A one-dimensional cluster A₃BC with contact forces

The real line holds three bosons A of mass 1, one particle B of mass 1 and one particle C of mass 2. H = Σpᵢ²/2mᵢ + Σgᵢⱼδ(xᵢ − xⱼ) over ten pairs (ħ = 1), where g(AA) = −1, g(AB) = 1, g(AC) = −1 and g(BC) = −3. Is A₃BC stable, and where is the bottom E of its spectrum?

Decimal bounds, including those on the margin of stability, are rounded outwards (lower ones down, upper ones up). Percentages come from the printed bounds.

A pair of reduced mass μ has the cusp exp(−κ|x|), with κ = −μg: κ(AA) = 1 × 1/2 = 1/2, κ(AB) = −1 × 1/2 = −1/2, κ(AC) = 1 × 2/3 = 2/3 and κ(BC) = 3 × 2/3 = 2. So A₂ is bound at −½ × 1/2 × 1 = −1/4, AC is bound at −½ × 2/3 × 1 = −1/3 and BC is bound at −½ × 2 × 3 = −3.

Hall–Post: the internal kinetic energy is the sum of the pairs' relative ones with weights (mᵢ + mⱼ)/6, and each weight divides that pair's energy. Dropping the AB repulsion leaves E ≥ −3 × (1/4)/(1/3) − 3 × (1/3)/(1/2) − 3/(1/2) = −41/4 = −10.2500.

Barta: E is at least the least Hψ/ψ of any positive ψ. The product ψ of the ten cusps cancels every δ, and decays in each gap at the rate a = Σκ of the pairs spanning it. With vᵢ = −∂ᵢ ln ψ/mᵢ, the ten orderings up to reflection have
ordering | a | v | Hψ/ψ = −Σ½mv² | probability
AAABC | 7/6, 4/3, 1/2, 4 | −7/6, −1/6, 5/6, −7/2, 2 | −67/6 | 0.0788
AAACB | 7/6, 4/3, 1/2, 1/2 | −7/6, −1/6, 5/6, 0, 1/2 | −7/6 | 0.6308
AABAC | 7/6, 4/3, 23/6, 4 | −7/6, −1/6, −5/2, −1/6, 2 | −47/6 | 0.0103
AABCA | 7/6, 4/3, 23/6, 7/6 | −7/6, −1/6, −5/2, 4/3, 7/6 | −113/18 | 0.0353
AACAB | 7/6, 4/3, 8/3, 1/2 | −7/6, −1/6, −2/3, 13/6, 1/2 | −65/18 | 0.1183
AACBA | 7/6, 4/3, 8/3, 7/6 | −7/6, −1/6, −2/3, 3/2, 7/6 | −53/18 | 0.0507
ABAAC | 7/6, 8/3, 23/6, 4 | −7/6, −3/2, −7/6, −1/6, 2 | −13/2 | 0.0051
ABACA | 7/6, 8/3, 23/6, 7/6 | −7/6, −3/2, −7/6, 4/3, 7/6 | −89/18 | 0.0176
ACAAB | 7/6, 23/6, 8/3, 1/2 | −7/6, −4/3, 7/6, 13/6, 1/2 | −101/18 | 0.0411
BAAAC | 1/2, 8/3, 23/6, 4 | −1/2, −13/6, −7/6, −1/6, 2 | −43/6 | 0.0120
The least value, in AAABC, proves E ≥ −67/6 ≥ −11.1667. The probabilities go as 1/Πa, and averaging with their unrounded values gives E ≤ −5987/2042 ≤ −2.9319.

The v need not be a gradient. Squaring ∂ᵢ + mᵢvᵢ proves E ≥ −max Σ½mv² whenever the separation speeds of two neighbours, before and after their exchange, add up to at least −2g: 2 for AA, −2 for AB, 2 for AC and 6 for BC. The optimum rounds to this, with v reversed and negated in mirror images.
ordering | v | Σ½mv²
AAABC | −1.07, −0.07, 0.93, −2.09, 1.15 | 4.5139
AAACB | −1.58, −0.58, 0.42, −0.35, 2.41 | 4.53115
AABAC | −0.96, 0.04, −1.63, −0.61, 1.59 | 4.5042
AABCA | −1.02, −0.02, −2.14, 1.13, 0.93 | 4.51955
AACAB | −1.56, −0.56, −0.47, 2.3, 0.73 | 4.50595
AACBA | −1.34, −0.34, −0.83, 1.9, 1.47 | 4.52995
ABAAC | −0.73, −0.99, −1.32, −0.32, 1.69 | 4.535
ABACA | −1.01, −1.39, −1.27, 1.22, 1.21 | 4.503
ACAAB | −1.51, −0.92, 0.99, 1.99, 0.37 | 4.525
BAAAC | −0.19, −1.93, −0.93, 0.07, 1.48 | 4.5058
In AAABC, for instance, AA has 2 × 1 = 2, AB has −3.02 + 1.02 = −2 with AABAC and BC has 3.24 + 2.76 = 6 with AAACB. Hence E ≥ −4.535.

For an upper bound, let the rate in a gap depend freely on the two groups that it separates: a = 1.2 for A–A₂BC, 1.7 for B–A₃C, 3.1 for C–A₃B, 1.5 for A₂–ABC, 3.1 for AB–A₂C, 3.6 for AC–A₂B and 0.88 for BC–A₃.
ordering | probability | v | Σ½mv² | contacts Σga
AAABC | 0.1763 | −1.2, −0.3, 0.62, −2.22, 1.55 | 5.824 | −1.2 − 1.5 + 0.88 − 9.3 = −11.12
AAACB | 0.3214 | −1.2, −0.3, 0.62, −0.41, 1.7 | 2.570 | −1.2 − 1.5 − 0.88 − 5.1 = −8.68
AABAC | 0.0431 | −1.2, −0.3, −2.1, 0.5, 1.55 | 5.498 | −1.2 + 1.5 + 3.6 − 3.1 = 0.8
AABCA | 0.1113 | −1.2, −0.3, −2.1, 1.2, 1.2 | 5.130 | −1.2 + 1.5 − 10.8 − 1.2 = −11.7
AACAB | 0.0912 | −1.2, −0.3, −0.8, 1.4, 1.7 | 3.830 | −1.2 − 1.5 − 3.1 + 1.7 = −4.1
AACBA | 0.1293 | −1.2, −0.3, −0.8, 1.9, 1.2 | 3.930 | −1.2 − 1.5 − 9.3 + 1.2 = −10.8
ABAAC | 0.0208 | −1.2, −1.9, −0.5, 0.5, 1.55 | 5.178 | 1.2 + 3.1 − 3.6 − 3.1 = −2.4
ABACA | 0.0539 | −1.2, −1.9, −0.5, 1.2, 1.2 | 4.810 | 1.2 + 3.1 − 3.6 − 1.2 = −0.5
ACAAB | 0.0380 | −1.2, −1.2, 0.5, 1.4, 1.7 | 4.710 | −1.2 − 3.6 − 3.1 + 1.7 = −6.2
BAAAC | 0.0147 | −1.7, −1.4, −0.5, 0.5, 1.55 | 5.078 | 1.7 − 3.1 − 3.6 − 3.1 = −8.1
The unrounded entries give E ≤ −4.0809, and sums of 3, 8 and 24 such functions, with identical particles told apart and then symmetrized, give −4.1583, −4.2230 and −4.2360 (3.2 s).

Against E ≤ −4.2360, relative gaps are 142% for Hall–Post, 164% for Barta and 6.7% for the unrounded v, whose bound is −4.5190 (30 ms). Dropping the AB repulsion lowers that to −6.061. Uncertified, the optimum's multipliers (and the trial state) give probability 0.250 (0.287) to AAACB, 0.262 (0.197) to AAABC and 0.071 (0.121) to AACBA, the trial state's three likeliest orderings, while ⟨δ⟩ is 0.80 (0.74) for AA, 0.20 (0.36) for AB, 0.73 (0.63) for AC and 1.68 (1.82) for BC.

The same bound on the fragments gives thresholds of −4 for BC + A₃, at least −3.4443 for A + A₂BC, at least −3.2934 for A₂ + ABC, at least −2.9163 for B + A₃C, at least −1.2223 for AB + A₂C, at least −1.0001 for C + A₃B and at least −0.5834 for AC + A₂B. So A₃BC is stable, by at least 0.2360 and at most 0.5190, against BC + A₃.